A particle in a wavy disc with the harmonics 4 and 6

A hard wall follows (0.8ρ cos t, ρ sin t), with ρ = 1 − 0.05 cos 4t + 0.02 cos 6t. Bound the lowest eigenvalue λ of the continuum −∇² inside.

Bounds, including those on the sums u and v, are rounded outwards (lower ones down, upper ones up). Percentages come from the printed bounds.

The area is 0.80116π, so Faber–Krahn gives λ ≥ 7.218. In polar coordinates, these two sums solve −∇²ψ = k²ψ exactly, for k = 2.72 and 2.76:

u = J₀(2.72r) − 0.38 J₂(2.72r) cos 2θ − 0.62 J₄(2.72r) cos 4θ + 5.7 J₆(2.72r) cos 6θ
v = J₀(2.76r) − 0.34 J₂(2.76r) cos 2θ − 0.65 J₄(2.76r) cos 4θ + 5.1 J₆(2.76r) cos 6θ

Along the part of the wall that symmetry doesn't repeat, with each term rounded to four decimals and left out if that gives zero:

t | r, θ | u on the wall | v on the wall
0° | 0.776, 0.0° | 0.1605 − 0.1432 − 0.0255 + 0.0093 = 0.0011 | 0.1430 − 0.1303 − 0.0282 + 0.0091 = −0.0064
7.5° | 0.780, 9.3° | 0.1538 − 0.1366 − 0.0207 + 0.0054 = 0.0019 | 0.1362 − 0.1243 − 0.0228 + 0.0052 = −0.0057
15° | 0.795, 18.5° | 0.1320 − 0.1175 − 0.0076 − 0.0038 = 0.0031 | 0.1143 − 0.1068 − 0.0084 − 0.0037 = −0.0046
22.5° | 0.821, 27.4° | 0.0927 − 0.0880 + 0.0104 − 0.0123 = 0.0028 | 0.0747 − 0.0800 + 0.0114 − 0.0119 = −0.0058
30° | 0.859, 35.8° | 0.0364 − 0.0503 + 0.0291 − 0.0135 = 0.0017 | 0.0182 − 0.0456 + 0.0321 − 0.0131 = −0.0084
37.5° | 0.905, 43.8° | −0.0292 − 0.0070 + 0.0433 − 0.0028 = 0.0043 | −0.0474 − 0.0063 + 0.0477 − 0.0027 = −0.0087
45° | 0.951, 51.3° | −0.0903 + 0.0381 + 0.0463 + 0.0179 = 0.0120 | −0.1081 + 0.0345 + 0.0509 + 0.0174 = −0.0053
52.5° | 0.984, 58.5° | −0.1324 + 0.0804 + 0.0338 + 0.0347 = 0.0165 | −0.1499 + 0.0725 + 0.0372 + 0.0336 = −0.0066
60° | 0.997, 65.2° | −0.1475 + 0.1159 + 0.0095 + 0.0322 = 0.0101 | −0.1647 + 0.1045 + 0.0104 + 0.0312 = −0.0186
67.5° | 0.987, 71.7° | −0.1357 + 0.1427 − 0.0166 + 0.0122 = 0.0026 | −0.1531 + 0.1287 − 0.0182 + 0.0118 = −0.0308
75° | 0.963, 77.9° | −0.1061 + 0.1599 − 0.0355 − 0.0093 = 0.0090 | −0.1238 + 0.1443 − 0.0390 − 0.0090 = −0.0275
82.5° | 0.940, 84.0° | −0.0758 + 0.1686 − 0.0450 − 0.0220 = 0.0258 | −0.0937 + 0.1524 − 0.0495 − 0.0213 = −0.0121
90° | 0.930, 90.0° | −0.0630 + 0.1710 − 0.0476 − 0.0257 = 0.0347 | −0.0810 + 0.1547 − 0.0523 − 0.0249 = −0.0035

A fine grid with a bound on the second derivative proves u ≥ 0.0010 and v ≤ −0.0035 on the whole wall. As v(0) = 1, a nodal domain of v lies inside, so λ ≤ 2.76² = 7.6176. If u were negative somewhere inside, that nodal domain would have the level 2.72², and so by Faber–Krahn an area of at least 0.7816π. For r ≤ 0.15, |Jₘ(x)| ≤ (x/2)ᵐ/m! gives u ≥ J₀(0.408) − 0.008 > 0. The remaining area 0.77866π is too small. So u is positive, and by Barta λ ≥ 2.72² = 7.3984. Linear programs for the coefficients, which must leave a margin for the gaps in the grid, give:

highest order | lower | upper | gap/upper | time
0 | 5.81 | 9.61 | 40% | 0.1 s
2 | 6.94 | 8.14 | 15% | 0.2 s
4 | 7.20 | 7.76 | 7.2% | 0.2 s
8 | 7.42 | 7.57 | 2.0% | 0.3 s
14 | 7.482 | 7.506 | 0.32% | 0.5 s
22 | 7.4916 | 7.4963 | 0.063% | 0.9 s
34 | 7.4933 | 7.4946 | 0.017% | 1.3 s

The best lower bound, 7.4933, beats Faber–Krahn by 3.8%.